Weighted clusters for a compass–Heisenberg-type model on a 1/4-depleted simple cubic lattice, K = (1, 1), J = 0.3

Spins 1/2 with Pauli matrices σ = (X, Y, Z) sit on an infinite simple cubic lattice with 1/4 of its sites removed. Its 3D cell has three sites (A1, A2, B), and B(1,0,0) is B shifted by (1,0,0) cells. Each cell's six bonds form two symmetry classes:
class 1, K₁ = 1: x-bonds A1–B, A1–B(1,0,0); y-bonds A2–B, A2–B(1,0,0) (making one-dimensional strands)
class 2, K₂ = 1: z-bonds A1–A2(0,1,0), A1–A2(0,0,1) (making chains)
H = Σ K σᵞᵢσᵞⱼ + J Σ σᵢ·σⱼ counts each bond once, with J = 0.3. Here γ is the bond's own axis. Bound the ground-state energy per site, e.

Bounds are rounded outwards (lower ones down, upper ones up). Unless stated otherwise, gaps and percentages come from the printed numbers.

Let k₁, k₂ be the means of ⟨σᵞσᵞ⟩ over each class and c₁, c₂ those of ⟨σ·σ⟩ over each class. Then e = (4/3)k₁ + (2/3)k₂ + 0.4 c₁ + 0.2 c₂. A symmetry that permutes the bonds' axes permutes X, Y and Z with them, by a rotation that includes time reversal if the permutation is odd. One bond is diagonal in Bell states, with levels −1.9, −0.7, 1.3, 1.3. Term by term, e ≥ −2 × 1.9 = −3.8000.

Any state bounds e from above. These repeat a unit along the given cell vectors, perhaps with commuting or disjoint gates on top, so that interval arithmetic can evaluate them on the infinite lattice.
optimized unit | repeated by | e ≤
six unentangled spins | (1,0,0) (0,1,1) (0,1,−1) | −1.4262
six spins with 12 commuting gates exp(−iθSᶻSᶻ), one a bond, in local axes | (1,0,0) (0,1,1) (0,1,−1) | −1.6748
one 12-site cluster | (1,1,−1) (1,−1,1) (0,1,1) | −1.6012
one 12-site cluster joined by three 4-site gates | (1,1,−1) (1,−1,1) (0,1,1) | −1.7011

For Anderson's cluster bound, spread one cell's total couplings, 4 for k₁, 2 for k₂, 1.2 for c₁ and 0.6 for c₂, over the matching terms in a cluster, to make an operator W. Averaged over its symmetry copies, ⟨W⟩ = 3e in the ground state, so e ≥ λ/3 for its lowest eigenvalue λ. The weights can be tuned, and other terms added with weights that cancel over equivalent places, since neither changes that average. These are six of 47 clusters tried with tuned weights, each the best trade-off of bound and simplicity in its size range, except V, picked as a weaker contrast:
I, A1 with its four neighbours: A1, A2(0,1,0), A2(0,0,1), B, B(1,0,0)
II, A1 with its four neighbours and two further sites: A1, B, B(1,0,0), A2(0,1,0), A2(0,0,1), A2, A1(−1,0,0)
III, a class-1 bond with its six neighbours and one further site: A1, B, A2, B(1,0,0), A1(−1,0,0), A2(−1,0,0), A2(1,0,0), A2(0,1,0), A2(0,0,1)
IV, a class-1 bond with its six neighbours and three further sites: A1, B, A2, B(1,0,0), A1(−1,0,0), A2(−1,0,0), A1(1,0,0), A2(0,1,0), A2(0,0,1), A1(0,−1,0), A1(0,0,−1)
V, a hexagon with four of its twelve neighbours and one further site: A1, B, A1(−1,0,0), A2(−1,1,0), B(0,1,0), A2(0,1,0), A1(0,1,−1), A1(−1,1,−1), B(0,1,−1), A1(0,1,0), A1(−1,1,0)
VI, a class-1 square with its eight neighbours and two further sites: A1, B, A2, B(1,0,0), A1(1,0,0), A1(−1,0,0), A2(1,0,0), A2(−1,0,0), B(−1,0,0), B(2,0,0), A1(0,−1,0), A1(0,0,−1), A2(0,1,0), A2(0,0,1)

The table has certified lower bounds on e, with the number of free weights in brackets. The gap is from a row's best bound to the best trial state's energy, relative to that energy's magnitude, 1.7011.
cluster | sites | bonds by class | equal weights | tuned weights | added pair terms | added four-site terms | gap | seconds
I | 5 | 2+2 | −2.2500 | none free | −2.0748 (2) | none free | 22% | <0.1
II | 7 | 5+2 | −2.2335 | −2.0387 (8) | −2.0030 (24) | −2.0013 (102) | 18% | 1
III | 9 | 7+2 | −2.2271 | −2.0004 (12) | −1.9351 (57) | not run | 14% | 3
IV | 11 | 7+4 | −2.0713 | −1.9482 (14) | −1.9178 (84) | not run | 13% | 30
V | 11 | 8+4 | −2.1938 | −2.0344 (4) | −1.9638 (23) | not run | 15% | 2
VI | 14 | 12+4 | −2.1981 | −1.9315 (4) | −1.8946 (18) | not run | 11% | 22
On VI, tuned weights close 54% of the gap from −2.1981 and added pair terms 7.4%. The 9 sites of III beat the 11 of V by 0.0287.

Number the sites of VI from 1 to 14. Each row's terms share its weight evenly.
for | terms | equal weight | mean in a ground state of that W | tuned weight
k₁ | 1–2, 1–4, 2–3, 3–4 | 4/3 | −0.273 | 3.02
k₁ | 2–6, 2–8, 4–5, 4–7 | 4/3 | −0.658 | 0.99
k₁ | 5–10, 6–9, 7–10, 8–9 | 4/3 | −0.701 | −0.01
k₂ | 1–13, 1–14, 3–11, 3–12 | 2 | −0.850 | 2
c₁ | 1–2, 1–4, 2–3, 3–4 | 0.4 | −0.617 | 0.93
c₁ | 2–6, 2–8, 4–5, 4–7 | 0.4 | −1.812 | 0.24
c₁ | 5–10, 6–9, 7–10, 8–9 | 0.4 | −1.954 | 0.03
c₂ | 1–13, 1–14, 3–11, 3–12 | 0.6 | −1.608 | 0.6
Equal weights let k₁ be −0.701 on 5–10 but −0.273 on the equivalent 1–2. Tuning gives these two terms the weights −0.0025 and 0.76, and both means become −0.545 in a mixture of the tuned W's lowest states. With these rounded weights, interval Cholesky factorization proves W ≥ −5.7943, so e ≥ −1.9315.

That optimum still tells apart operators that the lattice makes equivalent. Added terms equalize the sets (a), (b) and (c) in turn, each the best of up to four tried, using three of the 14 further free weights.
set | added terms | mean just before its turn | weight
(a) | X₁X₉, X₁X₁₀, Y₃Y₉, Y₃Y₁₀ | −0.285 | 0.46
(a) | X₂X₅, X₄X₆, Y₂Y₇, Y₄Y₈ | −0.453 | −0.46
(b) | X₁X₁₃, X₁X₁₄, Y₃Y₁₁, Y₃Y₁₂ | −0.448 | −0.42
(b) | X₃X₁₁, X₃X₁₂, Y₁Y₁₃, Y₁Y₁₄ | −0.282 | 0.42
(c) | X₁X₃, Y₁Y₃ | 0.227 | −0.23
(c) | X₅X₇, X₆X₈, Y₅Y₇, Y₆Y₈ | 0.386 | 0.23
The eight earlier weights are now 2.71, 1.36, −0.07, 2, 0.96, 0.19, 0.05, 0.6. With this rounding, W ≥ −5.6952, so e ≥ −1.8984, a gain of 0.0331. With unrounded weights, the three steps bring 46%, 36% and 18% of the gain. The table's −1.8946 comes from a separate certificate, with all 18 free weights tuned to seven decimals.

The best lower bound is the table's entry for VI with added pair terms, whose certificate isn't printed. So −1.8946 ≤ e ≤ −1.7011, which is 0.2749 to 0.4684 below the unentangled state's −1.4262. Diagonalizing 12 sites with periods (1,1,−1) (1,−1,1) (0,1,1) gives an uncertified −1.8585.
uncertified mean | optimum of cluster VI | best trial state | difference × coefficient in e
k₁ | −0.4935 | −0.3870 | 0.1420
k₂ | −0.6565 | −0.6751 | −0.0124
c₁ | −1.3809 | −1.3779 | 0.0012
c₂ | −1.2325 | −0.9197 | 0.0626
The last column adds up to 0.1934, which differs from cluster VI's gap of 0.1935 owing to rounding.

Retuning cluster IV, without added terms, at other values of J gives these bounds, beside its uncertified means:
J | e ≥ | k₁ | k₂ | c₁ | c₂
−0.3 | −1.2844 | −0.51 | −0.58 | 0.41 | 0.27
−0.1 | −1.2023 | −0.59 | −0.65 | −0.06 | −0.10
0.1 | −1.4474 | −0.59 | −0.66 | −1.04 | −1.16
0.5 | −2.5012 | −0.52 | −0.60 | −1.41 | −1.40
0.7 | −3.0682 | −0.51 | −0.58 | −1.43 | −1.43
1.1 | −4.2170 | −0.50 | −0.56 | −1.44 | −1.45
Used as a trial state at another J, the original ground state has energy e + ((4/3)c₁ + (2/3)c₂)(J − 0.3), which can't be below that row's bound. Since e ≤ −1.7011, J = 1.1 gives (4/3)c₁ + (2/3)c₂ ≥ (−4.2170 + 1.7011)/0.8 ≥ −3.145 and J = 0.1 gives (4/3)c₁ + (2/3)c₂ ≤ (−1.4474 + 1.7011)/(−0.2) ≤ −1.268.